Moment hierarchy for the spin-1/2 Heisenberg model on a bond-depleted body-centred cubic lattice, J = (0.4, 0.5, 1, 0.5)

Spins 1/2 sit on an infinite body-centred cubic lattice with 1/6 of its bonds removed. Its 3D cell has three sites (A1, A2, B), and B(0,0,−1) is B shifted by (0,0,−1) cells. Each cell's ten bonds form four symmetry classes:
class 1, J₁ = 0.4: A1–B, A2–B(0,0,−1) (making three-site paths)
class 2, J₂ = 0.5: A1–A1(1,0,0), A2–A2(1,0,0) (making chains)
class 3, J₃ = 1: A1–A2(−1,0,0), A1–A2(−1,−1,0) (making chains)
class 4, J₄ = 0.5: A1–B(0,0,−1), A1–B(0,−1,−1), A2–B, A2–B(0,1,0) (making one-dimensional strands)
H = Σ J Sᵢ·Sⱼ counts each bond once, with ħ = 1. Bound the ground-state energy per site, e.

Bounds and proved ranges are rounded outwards (lower ends down, upper ends up), and a tiny safety margin can shift even round values. Gaps and percentages come from the printed numbers.

Let c₁, c₂, c₃, c₄ be the means of ⟨S·S⟩ over each class. Then e = (4/15)c₁ + (1/3)c₂ + (2/3)c₃ + (2/3)c₄. Squares give a first bound. Their four-spin terms cancel by S×S = iS, and an unbonded pair is given its extreme S·S.
Let S be A1's spin, and L₁ the spin of B, L₂ the sum over A1(1,0,0), A1(−1,0,0), L₃ the sum over A2(−1,0,0), A2(−1,−1,0) and L₄ the sum over B(0,0,−1), B(0,−1,−1). For U = −3.68 S − 0.37 L₁ − 0.23 L₂ − 0.5 L₃ − 0.48 L₄ + iS×(0.75 L₁ + 0.46 L₂ + L₃ + 0.97 L₄) and V = 1.84 + S·(0.75 L₁ + 0.46 L₂ + L₃ + 0.97 L₄),
  0 ≤ U†·U + V² = 13.5424 + 9.8857 S·L₁ + 6.348 S·L₂ + 12.72 S·L₃ + 12.3695 S·L₄ + 0.558775 L₁² + 0.6877 L₁·L₂ + 1.495 L₁·L₃ + 1.44645 L₁·L₄ + 0.2116 L₂² + 0.92 L₂·L₃ + 0.8901 L₂·L₄ + L₃² + 1.935 L₃·L₄ + 0.936075 L₄².
On average S·L₁ = c₁, S·L₂ = 2c₂, S·L₃ = 2c₃, S·L₄ = 2c₄, L₁² = 0.75, L₁·L₂ ≤ 0.5, L₁·L₃ ≤ 0.5, L₁·L₄ ≤ 0.5, L₂² ≤ 2, L₂·L₃ ≤ 1, L₂·L₄ ≤ 1, L₃² ≤ 2, L₃·L₄ ≤ 1 and L₄² ≤ 2, so 9.8857 c₁ + 12.696 c₂ + 25.44 c₃ + 24.739 c₄ ≥ −3810641/160000.
Let S be B's spin, and L₁ the sum over A1, A2(0,0,1) and L₄ the sum over A1(0,0,1), A1(0,1,1), A2, A2(0,−1,0). For U = −3.72 S − 0.39 L₁ − 0.5 L₄ + iS×(0.78 L₁ + L₄) and V = 1.86 + S·(0.78 L₁ + L₄),
  0 ≤ U†·U + V² = 13.8384 + 10.3896 S·L₁ + 12.88 S·L₄ + 0.6084 L₁² + 1.56 L₁·L₄ + L₄².
On average S·L₁ = 2c₁, S·L₄ = 4c₄, L₁² ≤ 2, L₁·L₄ ≤ 2 and L₄² ≤ 6, so 20.7792 c₁ + 51.52 c₄ ≥ −24.1752.
Multiplying by 0.02621 and 1783/5000000 and adding gives e ≥ −0.63286 + R, with the remainder R = 0.00016 c₁ + 0.00058 c₂ − 0.00012 c₃ − 0.00012 c₄ (rounded away from zero). Since c₁ ≥ −3/4, c₂ ≥ −3/4, c₃ ≤ 1/4 and c₄ ≤ 1/4, R ≥ −0.00062. So e ≥ −0.6335.

Any state bounds e from above. These repeat a unit along the given cell vectors, perhaps with commuting or disjoint gates on top, so that interval arithmetic can evaluate them on the infinite lattice.
optimized unit | repeated by | e ≤
six unentangled spins | (2,0,0) (0,1,0) (0,0,1) | −0.4833
six spins with 20 commuting gates exp(−iθSᶻSᶻ), one a bond, in local axes | (2,0,0) (0,1,0) (0,0,1) | −0.5687
one 12-site cluster | (2,0,0) (0,1,1) (0,1,−1) | −0.5404
two 12-site clusters joined by six 4-site gates | (2,1,0) (2,−1,0) (0,1,2) | −0.5613

The matrix ⟨P†Q⟩ over any list of operators is positive semidefinite in every state. A ground state averaged over symmetries keeps its energy, so entries can be equated under translations and 4 point operations, and many vanish or coincide by spin symmetries and time reversal. Optimizing over the remaining entries, or moments, is a semidefinite program, whose dual certificate is verified in interval arithmetic. Lists are centred on A1 and B, with 1 included, and reach is the sum of an operator's sites' distances from the centre, in bonds. For example, with A1, B, A1(1,0,0) as sites 0 to 2, the matrix's real part, summed over components, includes
P \ Q | S₀ | S₁ | S₂ | iS₀×S₁ | iS₀×S₂
S₀ | 3/4 | c₁ | c₂ | −c₁ | −c₂
S₁ | c₁ | 3/4 | ⟨S₁·S₂⟩ | c₁ | 0
S₂ | c₂ | ⟨S₁·S₂⟩ | 3/4 | 0 | c₂
iS₀×S₁ | −c₁ | c₁ | 0 | 3/8 − (1/2)c₁ | (1/2)⟨S₁·S₂⟩
iS₀×S₂ | −c₂ | 0 | c₂ | (1/2)⟨S₁·S₂⟩ | 3/8 − (1/2)c₂

rung | operators added (how many at each centre) | moments | e ≥ | relative gap to −0.5687 | uncertified c₁, c₂, c₃, c₄ | seconds
1 | Sᵢ to reach 1 (8+7) | 19 | −1.4501 | 155% | −0.7500, −0.7500, −0.7500, −0.7500 | <0.1
2 | Sᵢ to reach 2 (32+29) | 101 | −1.4501 | 155% | −0.7500, −0.7500, −0.7500, −0.7500 | <0.1
3 | Sᵢ·Sⱼ on bonds to reach 1 (7+6) | 101 | −0.9100 | 60% | −0.4752, −0.4618, −0.4676, −0.4763 | <0.1
4 | Sᵢ×Sⱼ on bonds to reach 1 (7+6) | 101 | −0.6370 | 12% | −0.3026, −0.2861, −0.3691, −0.3222 | <0.1
5 | rank-2 SᵢSⱼ on bonds to reach 1 (7+6) | 101 | −0.6370 | 12% | −0.3026, −0.2861, −0.3691, −0.3222 | <0.1
6 | products of spins two steps apart to reach 2 (135+111) | 1062 | −0.6088 | 7.1% | −0.2871, −0.2608, −0.3558, −0.3120 | 1
7 | three-spin products to reach 2 (84+60) | 1062 | −0.6087 | 7.0% | −0.2871, −0.2608, −0.3557, −0.3120 | 2
8 | Sᵢ·Sⱼ on bonds to reach 3 (46+42); Sᵢ×Sⱼ on bonds to reach 3 (46+42) | 3774 | −0.5991 | 5.3% | −0.2805, −0.2585, −0.3525, −0.3046 | 25
Rank 2 is the symmetric traceless part of the tensor product, and pairs two steps apart get all three products. Three-spin products live on connected triples, as Sᵢ(Sⱼ·Sₖ) and Sᵢ·(Sⱼ×Sₖ). The levels of a seven-arm star require c₁ + 2c₂ + 2c₃ + 2c₄ ≥ −2.25, but rungs 1, 2, 3, 4 and 5 have −5.2500, −5.2500, −3.2866, −2.2574 and −2.2574. Rung 6 has −2.1443.

Starting from rung 7's −0.6087, each group of operators is either dropped or extended by one shell, and the extensions' gains were used to choose rung 8:
operators | e ≥ if dropped | next reach (how many) | moments | e ≥ if extended
Sᵢ | −0.6088 | not run | – | –
Sᵢ·Sⱼ on bonds | −0.6087 | 3 (46+42) | 2050 | −0.6086
Sᵢ×Sⱼ on bonds | −0.6087 | 3 (46+42) | 2950 | −0.5993
rank-2 SᵢSⱼ on bonds | −0.6087 | not run | – | –
products of spins two steps apart | −0.6296 | not run | – | –
three-spin products | −0.6088 | not run | – | –
Dropping products of spins two steps apart costs most, 0.0209 or 52% of that rung's gap. Of the extensions that were run, that of Sᵢ×Sⱼ on bonds gains most, 0.0094 or 24% of that rung's gap. Adding Sᵢ·Sⱼ on bonds gained 0.5401 at first, but none of that is lost by dropping them now.

Rung 8 raises the −0.6335 worked out above to −0.5991, with a separate certificate that isn't printed. So −0.5991 ≤ e ≤ −0.5687, which is 0.0854 to 0.1158 below the unentangled state's −0.4833. Quantum Monte Carlo on 1080 sites at temperature 1/40 gives an uncertified −0.5798 ± 0.0001, 63% of the way from the lower bound to the upper. Minimizing and maximizing a mean under rung 7 and e ≤ −0.5687 bounds it too.
symmetry-averaged mean | rung 8, uncertified | best trial state | proved range
c₁ | −0.281 | −0.267 | −0.422 to −0.115
c₂ | −0.259 | −0.254 | −0.375 to −0.102
c₃ | −0.352 | −0.334 | not run
c₄ | −0.305 | −0.285 | −0.368 to −0.203
S·S on A1–A2 (2 steps) | 0.219 | not run | ≥ 0.084
S·S on A1–B(−1,0,0) (2 steps) | 0.232 | not run | ≥ 0.108
S·S on A1–A2(−1,−1,−1) (3 steps) | −0.200 | not run | −0.509 to 0.216
S·S on A1–A2(1,0,0) (3 steps) | −0.204 | not run | not run
S·S on A1–A2(−2,−1,−1) (4 steps) | 0.265 | not run | not run

At other values of J₂, rung 7 and a state with commuting gates, its repeating unit and angles chosen afresh for each row, give these bounds, beside the rung's uncertified means:
J₂ | e ≥ | e ≤ | relative gap | c₁ | c₂ | c₃ | c₄ | S·S on A1–A2
−0.1 | −0.5283 | −0.4832 | 9.3% | −0.26 | −0.12 | −0.39 | −0.31 | 0.15
0.1 | −0.5488 | −0.5079 | 8.1% | −0.28 | −0.18 | −0.38 | −0.31 | 0.19
0.3 | −0.5762 | −0.5364 | 7.4% | −0.28 | −0.23 | −0.37 | −0.31 | 0.21
0.7 | −0.6454 | −0.6041 | 6.8% | −0.29 | −0.29 | −0.34 | −0.31 | 0.23
0.9 | −0.6854 | −0.6422 | 6.7% | −0.29 | −0.31 | −0.33 | −0.31 | 0.23
1.3 | −0.7732 | −0.7252 | 6.6% | −0.28 | −0.35 | −0.30 | −0.30 | 0.23